A strict-correlation bound on the ground state of three electrons hopping on 9 sites of a triangular lattice

A finite lattice model has three spin-polarized electrons, at most one per site. Along two unit vectors at 60°, the sites are A (0,0), B (0,1), C (1,1), D (0,2), E (1,2), F (2,2), G (0,3), H (1,3), J (1,4):

  A
   B C
    D E F
     G H
        J

The screened pair energy 100 exp(−r/3)/r is rounded to w = 72, 32, 26, 16, 12, 9, 8, 5 at squared distances r² = 1, 3, 4, 7, 9, 12, 13, 21. An attraction −w to each of B, C and F (−100 on the site itself) gives the rounded site energies v = A −113, B −188, C −204, D −170, E −176, F −148, G −90, H −114, J −52. With n_i counting the particles on site i, the Hamiltonian is Ĥ = T + Σ v_i n_i + W, where W is the total repulsion and T hops with amplitude −t = −8 along the bonds AB, BC, BD, CD, CE, DE, DG, EF, EG, EH, FH, GH, HJ. E₀ is its lowest eigenvalue.

Bounds are rounded outwards (lower ones down, upper ones up). Gaps come from the printed numbers.

The pair energies are
   B  C  D  E  F  G  H  J
A 72 32 26 16  9 12  8  5
B    72 72 32 16 26 16  8
C       72 72 32 32 26 12
D          72 26 72 32 16
E             72 72 72 26
F                32 72 32
G                   72 32
H                      72

Upper bounds. Without hopping, the best configuration (list of occupied sites) is BCF, with repulsion 72 + 16 + 32 = 120 and site energy −540, so E₀ ≤ −420. A trial vector from diagonalizing 84 states gives E₀ ≤ −433.291, with ⟨n⟩ = A 0.07, B 0.91, C 0.87, D 0.08, E 0.14, F 0.83, G 0.01, H 0.09, J 0.001. Gaps are relative to the 13.291 that hopping gains.

Lower bounds. For any potential u, Ĥ = (T + Σ (v_i + u_i) n_i) + (W − Σ u_i n_i). The first part describes free fermions, and is at least the sum of its lowest filled levels, which are rounded down here. The second is classical, and is at least its minimum over the 84 configurations.
1. Take u = 0. The filled levels sum to −212.784 − 186.805 − 180.639 = −580.228. The classical minimum is 46, at AFJ. So E₀ ≥ −534.228 (gap 759%).
2. Take u = −v, which leaves bare hopping. The filled levels sum to −27.587 − 14.934 − 5.113 = −47.634. The classical minimum is 120 − 540 = −420, at BCF. So E₀ ≥ −467.634 (gap 258%).
3. Take the mean field of the trial occupations, Σ_{j≠i} w_ij ⟨n_j⟩, rounded and shifted: u = (50, 37, 57, 109, 110, 6, 45, 55, 0). The filled levels sum to −159.356 − 143.996 − 141.408 = −444.760. The classical minimum is 114 − 269 = −155, at ADE. So E₀ ≥ −599.760 (gap 1252%).
4. Maximize over u, which is Kohn–Sham theory with the strictly correlated functional, and round: u = (38, 91, 107, 101, 107, 54, 61, 48, 0). The filled levels sum to −111.093 − 99.832 − 91.721 = −302.646. The classical minimum is 120 − 252 = −132, at ACE (tied with 9 others). So E₀ ≥ −434.646 (gap 10%).

Before u is rounded, mixtures of the free ground states and of the classical minima share one density, A 0.12, B 0.87, C 0.84, D 0.09, E 0.17, F 0.80, G 0.01, H 0.10, J 0.003 (uncertified). The determinant of the filled levels is itself a trial state, with energy at most −432.4. The gap of 1.355 has two sources: the trial vector lies 0.435 above step 4's sum of levels and 0.920 above its classical minimum. Eight of the vector's likeliest configurations are
configuration | repulsion W | Σu | W − Σu above its minimum | probability
BCF | 72 + 16 + 32 = 120 | 252 | 0 | 0.646
BCH | 72 + 16 + 26 = 114 | 246 | 0 | 0.072
BCE | 72 + 32 + 72 = 176 | 305 | 3 | 0.065
BEF | 32 + 16 + 72 = 120 | 252 | 0 | 0.059
BDF | 72 + 16 + 26 = 114 | 246 | 0 | 0.050
ACF | 32 + 9 + 32 = 73 | 199 | 6 | 0.046
CDF | 72 + 32 + 26 = 130 | 262 | 0 | 0.017
ACE | 32 + 16 + 72 = 120 | 252 | 0 | 0.0066

Changing the hopping, with u optimized anew and each gap relative to that hopping's gain:
t | E₀ ≥, with u = 0 | E₀ ≥, best u | E₀ ≤ | gap
2 | −523.2 | −420.932 | −420.870 | 7.1%
5 | −527.8 | −425.868 | −425.398 | 8.7%
8 | −534.3 | −434.646 | −433.291 | 10%
15 | −554.8 | −464.43 | −460.23 | 10%
50 | −713.9 | −657.38 | −645.43 | 5.3%
200 | −1580.2 | −1542.35 | −1523.45 | 1.7%